Classical Heisenberg spins on the breathing pyrochlore lattice, with J₁, J₂, J₃ and J₄

The infinite breathing pyrochlore lattice has sites (0,0,0), (2,2,0), (2,0,2), (0,2,2), repeated with periods (5,5,0), (5,0,5) and (0,5,5), with metric R² = x² + y² + z². Each site has a classical unit vector S in three dimensions, and H = Σ J Sᵢ·Sⱼ, counting each pair once, with couplings labelled by symmetry class.

class | R² | example | pairs per site
1 | 8 | (0,0,0) to (2,2,0) | 3/2
2 | 18 | (−3,−3,0) to (0,0,0) | 3/2
3 | 38 | (0,0,0) to (5,−3,2) | 6
4 | 50 | (0,0,0) to (−5,5,0) | 3

Bound the ground-state energy per site, E₀, for (J₁, J₂, J₃, J₄) = (12, 4, 1, 2), (−2, −1, 1, −1), (5, −1, 1, −1) and (−10, 2, −3, −10).

Upper bounds given as decimals are rounded up. Gaps come from the printed bounds.

The Luttinger–Tisza method relaxes |S| = 1 on every site to ⟨|S|²⟩ = 1 on average. The energy is then a quadratic form in Fourier modes, so E₀ ≥ min λ(k), where λ is the lowest eigenvalue of Λ = ½ Σ J e^(ik·r), summed over the separations r from one sublattice to another. Here k·r = ux + vy + wz, and the sublattices are those of (0,0,0), (0,2,2), (2,0,2) and (2,2,0). The nonzero upper entries are
Λ₁₁ = J₄(cos(5u−5w) + cos(5u−5v) + cos(5v−5w))
Λ₁₂ = (1/2)J₁ e^(i(2v+2w)) + (1/2)J₂ e^(i(−3v−3w)) + (1/2)J₃(e^(i(5u+2v−3w)) + e^(i(5u−3v+2w)) + e^(i(−5u+2v−3w)) + e^(i(−5u−3v+2w)))
Λ₁₃ = (1/2)J₁ e^(i(2u+2w)) + (1/2)J₂ e^(i(−3u−3w)) + (1/2)J₃(e^(i(2u+5v−3w)) + e^(i(2u−5v−3w)) + e^(i(−3u+5v+2w)) + e^(i(−3u−5v+2w)))
Λ₁₄ = (1/2)J₁ e^(i(2u+2v)) + (1/2)J₂ e^(i(−3u−3v)) + (1/2)J₃(e^(i(2u−3v+5w)) + e^(i(2u−3v−5w)) + e^(i(−3u+2v+5w)) + e^(i(−3u+2v−5w)))
Λ₂₂ = J₄(cos(5u+5v) + cos(5u+5w) + cos(5v−5w))
Λ₂₃ = (1/2)J₁ e^(i(2u−2v)) + (1/2)J₂ e^(i(−3u+3v)) + (1/2)J₃(e^(i(2u+3v+5w)) + e^(i(2u+3v−5w)) + e^(i(−3u−2v+5w)) + e^(i(−3u−2v−5w)))
Λ₂₄ = (1/2)J₁ e^(i(2u−2w)) + (1/2)J₂ e^(i(−3u+3w)) + (1/2)J₃(e^(i(2u+5v+3w)) + e^(i(2u−5v+3w)) + e^(i(−3u+5v−2w)) + e^(i(−3u−5v−2w)))
Λ₃₃ = J₄(cos(5u+5v) + cos(5u−5w) + cos(5v+5w))
Λ₃₄ = (1/2)J₁ e^(i(2v−2w)) + (1/2)J₂ e^(i(−3v+3w)) + (1/2)J₃(e^(i(5u+2v+3w)) + e^(i(5u−3v−2w)) + e^(i(−5u+2v+3w)) + e^(i(−5u−3v−2w)))
Λ₄₄ = J₄(cos(5u+5w) + cos(5u−5v) + cos(5v+5w))

Symmetric points of the zone, with some exact eigenvalues, are:
k₁ = (0°, 0°, 0°): (6J₄ − J₁ − J₂ − 4J₃)/2 (×3), (3J₁ + 3J₂ + 12J₃ + 6J₄)/2
k₂ = (36°, 0°, 0°): (3J₁ − J₂ − 4J₃ − 2J₄)/2, (3J₂ − J₁ − 4J₃ − 2J₄)/2, (4J₃ − J₁ − J₂ − 2J₄)/2 (×2)
k₃ = (36°, 18°, 0°): (3J₁ − J₂ − 4J₃ − 2J₄)/2, (3J₂ − J₁ − 4J₃ − 2J₄)/2, (4J₃ − J₁ − J₂ − 2J₄)/2 (×2)
k₄ = (18°, 18°, 18°): (−J₁ − J₂ − 2J₄)/2 (×2), and two more

For (12, 4, 1, 2), in terms of each class's mean C = ⟨Sᵢ·Sⱼ⟩, the energy per site is E = 18C₁ + 6C₂ + 6C₃ + 6C₄ ≥ −36. A squared sum of the spins a, b, c, … of a cluster is never negative, and averaging it over the cluster's symmetry images constrains these means. Brackets give the classes of its pairs.
On the regular tetrahedron a (0,0,0), b (2,2,0), c (2,0,2), d (0,2,2) [all pairs in class 1], ⟨|a + b + c + d|²⟩ = 4 + 12C₁, so L₁ = 1 + 3C₁ ≥ 0.
On the regular tetrahedron a (0,−3,−3), b (−3,0,−3), c (−3,−3,0), d (0,0,0) [all pairs in class 2], ⟨|a + b + c + d|²⟩ = 4 + 12C₂, so L₂ = 1 + 3C₂ ≥ 0.
On a (0,−3,−3), b (5,2,−3), c (0,0,0), d (2,2,0), e (5,−3,2), f (2,0,2) [cd, cf, df in class 1; ac, bd, ef in 2; ad, af, bc, bf, ce, de in 3; ab, ae, be in 4], ⟨|2a + 2b + c + d + 2e + f|²⟩ = 15 + 6C₁ + 12C₂ + 24C₃ + 24C₄, so L₃ = 5 + 2C₁ + 4C₂ + 8C₃ + 8C₄ ≥ 0. So E + 41/4 = (11/2)L₁ + L₂ + (3/4)L₃ ≥ 0.
In floating point, λ = −4, −8, −8, −10 at the symmetric points. The least found is −41/4, at k = (20.9°, 20.9°, 0°). The eigenvector there would need |S|² = (0, 2, 2, 0) on the sublattices.
Coplanar spins at azimuth k·r + φ on the site at r (one φ for each sublattice), with k = (0°, 36°, 0°), φ = (0°, 180°, 180°, 0°), all at polar angle 90° (as whenever none is given), have C = (−1/3, −1/3, 1/3, −1/3) and E = −8. Noncoplanar spins with k = (90°, −18°, 18°), φ = (0°, −120°, 0°, −24°) and polar angles (73.9°, 73.9°, 180°, 73.9°) have C = (−0.33098, −0.33098, −0.10021, 0.07690) and E ≤ −8.0833. Coplanar spins with periods (5,0,5), (5,10,−5), (−5,10,5), pointing along [0,1,0] at (0,0,0), (5,5,0), (2,−8,0), (7,−3,0); [0,−1,0] at (2,2,0), (10,0,0), (0,5,5), (−3,−3,0); [1,0,0] at (2,0,2), (0,2,−8), (0,7,−3), (−3,5,2); [−1,0,0] at (0,2,2), (0,−3,−3), (2,0,−8), (2,5,−3), have C = (−1/3, −1/3, 0, −1/3) and E = −10. So −41/4 ≤ E₀ ≤ −10. Relative to the size of the upper bound, the gaps were 260% (bonds) and 2.5% (squares). The lower bound used only ⟨|S|²⟩ = 1, so it holds for every mode. The uniform mode has eigenvalue 36, so at magnetization M, E ≥ −41/4 + (185/4)M², and a field h ≥ 185/2, which adds −hM, saturates the spins.

For (−2, −1, 1, −1), E = −3C₁ − (3/2)C₂ + 6C₃ − 3C₄ ≥ −27/2.
On a (−3,0,−3), b (−5,2,−3), c (0,0,0), d (−5,5,0), e (0,2,2), f (−3,5,2) [ab, ce, df in 1; ac, bd, ef in 2; ad, ae, bc, bf, cf, de in 3; af, be, cd in 4], ⟨|a − b − c + d + e − f|²⟩ = 6 − 6C₁ − 6C₂ + 12C₃ − 6C₄, so L₄ = 1 − C₁ − C₂ + 2C₃ − C₄ ≥ 0. So E + 7/2 = (1/2)L₂ + 3L₄ ≥ 0.
Here λ = −7/2, −7/2, −7/2, −7/2 at the symmetric points. The least found is −7/2, at every k sampled.
Collinear spins with k = (0°, 0°, 0°), φ = (0°, 180°, 0°, 180°) have C = (−1/3, −1/3, −1/3, 1) and E = −7/2. So E₀ = −7/2. The gaps were 286% (bonds) and 0 (squares).

For (5, −1, 1, −1), E = (15/2)C₁ − (3/2)C₂ + 6C₃ − 3C₄ ≥ −18. Better, E + 7 = (7/2)L₁ + (1/2)L₂ + 3L₄ ≥ 0.
Here λ = −7, −5, −5, −5.5574 at the symmetric points. The least found is −7, at k₁.
Collinear spins with k = (0°, 0°, 0°), φ = (0°, 180°, 180°, 0°) have C = (−1/3, −1/3, −1/3, 1) and E = −7. So E₀ = −7. The gaps were 157% (bonds) and 0 (squares).

For (−10, 2, −3, −10), E = −15C₁ + 3C₂ − 18C₃ − 30C₄ ≥ −66.
On (−3,0,−3), (0,0,0), (−5,5,0) [ab in 2; ac in 3; bc in 4], ⟨|a + b − 2c|²⟩ = 6 + 2C₂ − 4C₃ − 4C₄, so L₅ = 3 + C₂ − 2C₃ − 2C₄ ≥ 0. So E + 60 = 3L₅ + 15(1 − C₁) + 12(1 − C₃) + 24(1 − C₄) ≥ 0.
Here λ = −60, 0, 0, −33.0788 at the symmetric points. The least found is −60, at k₁.
Collinear spins with k = (0°, 0°, 0°), φ = (0°, 0°, 0°, 0°) have C = (1, 1, 1, 1) and E = −60. So E₀ = −60. The gaps were 10% (bonds) and 0 (squares).